Order of two Bloch levels at Y in an orthorhombic lattice with space group Pmn2₁

A particle in the infinite continuum has H = −∇² + V, with

V = −0.3 C₁ − 0.1 C₂ + 0.2 C₃ − 0.2 C₄
C₁ = cos y
C₂ = cos x sin y
C₃ = sin y cos z
C₄ = cos x cos y sin z

The coordinates are the phases bᵢ·r of the cell's reciprocal basis, so ∇² = ∂x² + 0.75∂y² + 1.25∂z², with energies in units of ħ²b₁²/2m. Reciprocal vectors G = (h, j, l) have integer entries, and |G|² = h² + 0.75j² + 1.25l².

At Bloch vector k = (0, 1/2, 0), sector A is even under (x, y, z) → (−x, y, z), and odd under (−x + π, −y, z + π). Sector B is even under (−x, y, z) and (−x + π, −y, z + π). Bound their lowest levels, E_A and E_B, and Δ = E_B − E_A.

Bounds are rounded outwards (lower ones down, upper ones up). Percentages, and bounds on Δ for this V, come from the printed numbers.

Term by term V ≥ −(0.3×1 + 0.1×1 + 0.2×1 + 0.2×1) = −0.8, and subdividing the cell proves V ≥ v = −0.517.

Sector A has symmetrized waves of kinetic energy 0.1875, 1.1875, 1.4375, …, of which twelve are needed.

function | kinetic energy t | mean square
f₁ = sin(y/2) | 0.1875 | 1/2
f₂ = cos x cos(y/2) | 1.1875 | 1/4
f₃ = cos(y/2) cos z | 1.4375 | 1/4
f₄ = sin(3y/2) | 1.6875 | 1/2
f₅ = cos x sin(y/2) sin z | 2.4375 | 1/8
f₆ = cos x cos(3y/2) | 2.6875 | 1/4
f₇ = cos(3y/2) cos z | 2.9375 | 1/4
f₈ = cos x sin(3y/2) sin z | 3.9375 | 1/8
f₉ = sin(5y/2) | 4.6875 | 1/2
f₁₀ = cos x cos(5y/2) | 5.6875 | 1/4
f₁₁ = cos(5y/2) cos z | 5.9375 | 1/4
f₁₂ = cos x sin(5y/2) sin z | 6.9375 | 1/8

C₁f₁ = −(1/2) f₁ + (1/2) f₄
C₂f₁ = (1/2) f₂ − (1/2) f₆
C₃f₁ = (1/2) f₃ − (1/2) f₇
C₄f₁ = −(1/2) f₅ + (1/2) f₈
Vf₁ = 0.15 f₁ − 0.05 f₂ + 0.1 f₃ − 0.15 f₄ + 0.1 f₅ + 0.05 f₆ − 0.1 f₇ − 0.1 f₈
C₁f₄ = (1/2) f₁ + (1/2) f₉
C₂f₄ = (1/2) f₂ − (1/2) f₁₀
C₃f₄ = (1/2) f₃ − (1/2) f₁₁
C₄f₄ = (1/2) f₅ + (1/2) f₁₂
Vf₄ = −0.15 f₁ − 0.05 f₂ + 0.1 f₃ − 0.1 f₅ − 0.15 f₉ + 0.05 f₁₀ − 0.1 f₁₁ − 0.1 f₁₂

So f₁ has energy θ = 0.1875 + 0.15 = 0.3375, and squared couplings (after normalization) w₂ = 0.05²/2 = 0.00125, w₃ = 0.1²/2 = 0.005, w₄ = 0.15² = 0.0225, w₅ = 0.1²/4 = 0.0025, w₆ = 0.05²/2 = 0.00125, w₇ = 0.1²/2 = 0.005 and w₈ = 0.1²/4 = 0.0025. Orthogonal to f₁ and f₄, H ≥ t + v ≥ 1.1875 − 0.517 = 0.6705. So E = 0.3019 is a lower bound if the Schur complement of H − E on f₁ and f₄ is nonnegative. Each other function lowers that by at most the product of its couplings over t + v − E, which leaves 1/2 × [[a, b], [b, c]], with
a = 0.0356 − 0.00125/0.3686 − 0.005/0.6186 − 0.0025/1.6186 − 0.00125/1.8686 − 0.005/2.1186 − 0.0025/3.1186 ≥ 0.01875
c = 1.3856 − 0.00125/0.3686 − 0.005/0.6186 − 0.0025/1.6186 − 0.0225/3.8686 − 0.00125/4.8686 − 0.005/5.1186 − 0.0025/6.1186 ≥ 1.36512
|b| = |−0.15 − 0.00125/0.3686 − 0.005/0.6186 + 0.0025/1.6186| ≤ 0.15993
As a > 0 and ac ≥ b², E_A ≥ 0.3019. From above, f₁ + u f₄ has energy (0.3375 − 0.3 u + 1.6875 u²)/(1 + u²), and u = 0.11 gives E_A ≤ 0.3211.

Sector B starts at t = 0.1875, 1.1875, 1.4375, …, of which twelve are needed.

function | t | mean square
g₁ = cos(y/2) | 0.1875 | 1/2
g₂ = cos x sin(y/2) | 1.1875 | 1/4
g₃ = sin(y/2) cos z | 1.4375 | 1/4
g₄ = cos(3y/2) | 1.6875 | 1/2
g₅ = cos x cos(y/2) sin z | 2.4375 | 1/8
g₆ = cos x sin(3y/2) | 2.6875 | 1/4
g₇ = sin(3y/2) cos z | 2.9375 | 1/4
g₈ = cos x cos(3y/2) sin z | 3.9375 | 1/8
g₉ = cos(5y/2) | 4.6875 | 1/2
g₁₀ = cos x sin(5y/2) | 5.6875 | 1/4
g₁₁ = sin(5y/2) cos z | 5.9375 | 1/4
g₁₂ = cos x cos(5y/2) sin z | 6.9375 | 1/8

C₁g₁ = (1/2) g₁ + (1/2) g₄
C₂g₁ = (1/2) g₂ + (1/2) g₆
C₃g₁ = (1/2) g₃ + (1/2) g₇
C₄g₁ = (1/2) g₅ + (1/2) g₈
Vg₁ = −0.15 g₁ − 0.05 g₂ + 0.1 g₃ − 0.15 g₄ − 0.1 g₅ − 0.05 g₆ + 0.1 g₇ − 0.1 g₈
C₁g₄ = (1/2) g₁ + (1/2) g₉
C₂g₄ = −(1/2) g₂ + (1/2) g₁₀
C₃g₄ = −(1/2) g₃ + (1/2) g₁₁
C₄g₄ = (1/2) g₅ + (1/2) g₁₂
Vg₄ = −0.15 g₁ + 0.05 g₂ − 0.1 g₃ − 0.1 g₅ − 0.15 g₉ − 0.05 g₁₀ + 0.1 g₁₁ − 0.1 g₁₂

Here θ = 0.1875 − 0.15 = 0.0375, and w₂ = 0.05²/2 = 0.00125, w₃ = 0.1²/2 = 0.005, w₄ = 0.15² = 0.0225, w₅ = 0.1²/4 = 0.0025, w₆ = 0.05²/2 = 0.00125, w₇ = 0.1²/2 = 0.005 and w₈ = 0.1²/4 = 0.0025. Keeping g₁ and g₄, with E = 0.0128 below 1.1875 − 0.517:
a = 0.0247 − 0.00125/0.6577 − 0.005/0.9077 − 0.0025/1.9077 − 0.00125/2.1577 − 0.005/2.4077 − 0.0025/3.4077 ≥ 0.01259
c = 1.6747 − 0.00125/0.6577 − 0.005/0.9077 − 0.0025/1.9077 − 0.0225/4.1577 − 0.00125/5.1577 − 0.005/5.4077 − 0.0025/6.4077 ≥ 1.65901
|b| = |−0.15 + 0.00125/0.6577 + 0.005/0.9077 − 0.0025/1.9077| ≤ 0.14391
As a > 0 and ac ≥ b², E_B ≥ 0.0128. From above, g₁ + u g₄ has energy (0.0375 − 0.3 u + 1.6875 u²)/(1 + u²), and u = 0.09 gives E_B ≤ 0.0240.

So far −0.3083 ≤ Δ ≤ −0.2779, which already puts B lower. Now let P project on a sector's n functions of least kinetic energy, listed above or not. Ritz's upper bound ignores the rest. Schur's lower bound keeps the couplings to them, but lowers V to −0.517 among them. Aronszajn's lowers W = V + 0.517 ≥ 0 to WP(PWP)⁻¹PW, and also bounds the second level, which Temple's inequality needs.

sector | n | Ritz (upper) | Schur | Aronszajn | Temple | (upper − best lower)/splitting | time
A | 1 | 0.338 | 0.295 | 0.297 | 0.218 | 14% | 4 ms
A | 4 | 0.331 | 0.297 | 0.299 | 0.279 | 11% | 4 ms
A | 10 | 0.31019 | 0.30936 | 0.30937 | 0.30629 | 0.28% | 5 ms
A | 22 | 0.309482 | 0.309464 | 0.309464 | 0.309324 | 0.0061% | 6 ms
A | 51 | 0.30946564 | 0.30946560 | 0.30946560 | 0.30946515 | 1.4×10⁻⁵% | 10 ms
B | 1 | 0.038 | 0.006 | 0.008 | −0.026 | 10% | 4 ms
B | 4 | 0.034 | 0.009 | 0.011 | 0.004 | 7.8% | 4 ms
B | 10 | 0.01668 | 0.01577 | 0.01580 | 0.01422 | 0.30% | 5 ms
B | 22 | 0.015900 | 0.015888 | 0.015888 | 0.015842 | 0.0041% | 6 ms
B | 51 | 0.01588894 | 0.01588891 | 0.01588891 | 0.01588872 | 1.0×10⁻⁵% | 10 ms

Hence −0.29357673 ≤ Δ ≤ −0.29357666, and B is lower. Among all the levels at this k (uncertified), E_A is band 2 and E_B is band 1.

First-order perturbation theory gives Δ = −0.3. Second order gives 0.3375 − 0.00125/1 − 0.005/1.25 − 0.0225/1.5 − 0.0025/2.25 − 0.00125/2.5 − 0.005/2.75 − 0.0025/3.75 ≈ 0.31315 for A, which is provably too high, by about 1.3% of |Δ|. For B it gives 0.0375 − 0.00125/1 − 0.005/1.25 − 0.0225/1.5 − 0.0025/2.25 − 0.00125/2.5 − 0.005/2.75 − 0.0025/3.75 ≈ 0.01315, which is provably too low, by about 0.93% of |Δ|.

By Hellmann–Feynman, ⟨C⟩ is a level's slope in that term's amplitude. The means in the converged states are uncertified, and the last column is proved.

term | mean in f₁ | in state A | in g₁ | in state B | Δ without the term
C₁ | −1/2 | −0.38 | 1/2 | 0.58 | [−0.000001, 0.000001]
C₂ | 0 | 0.05 | 0 | 0.03 | [−0.295, −0.294]
C₃ | 0 | −0.08 | 0 | −0.05 | [−0.297, −0.296]
C₄ | 0 | 0.01 | 0 | 0.02 | [−0.294, −0.293]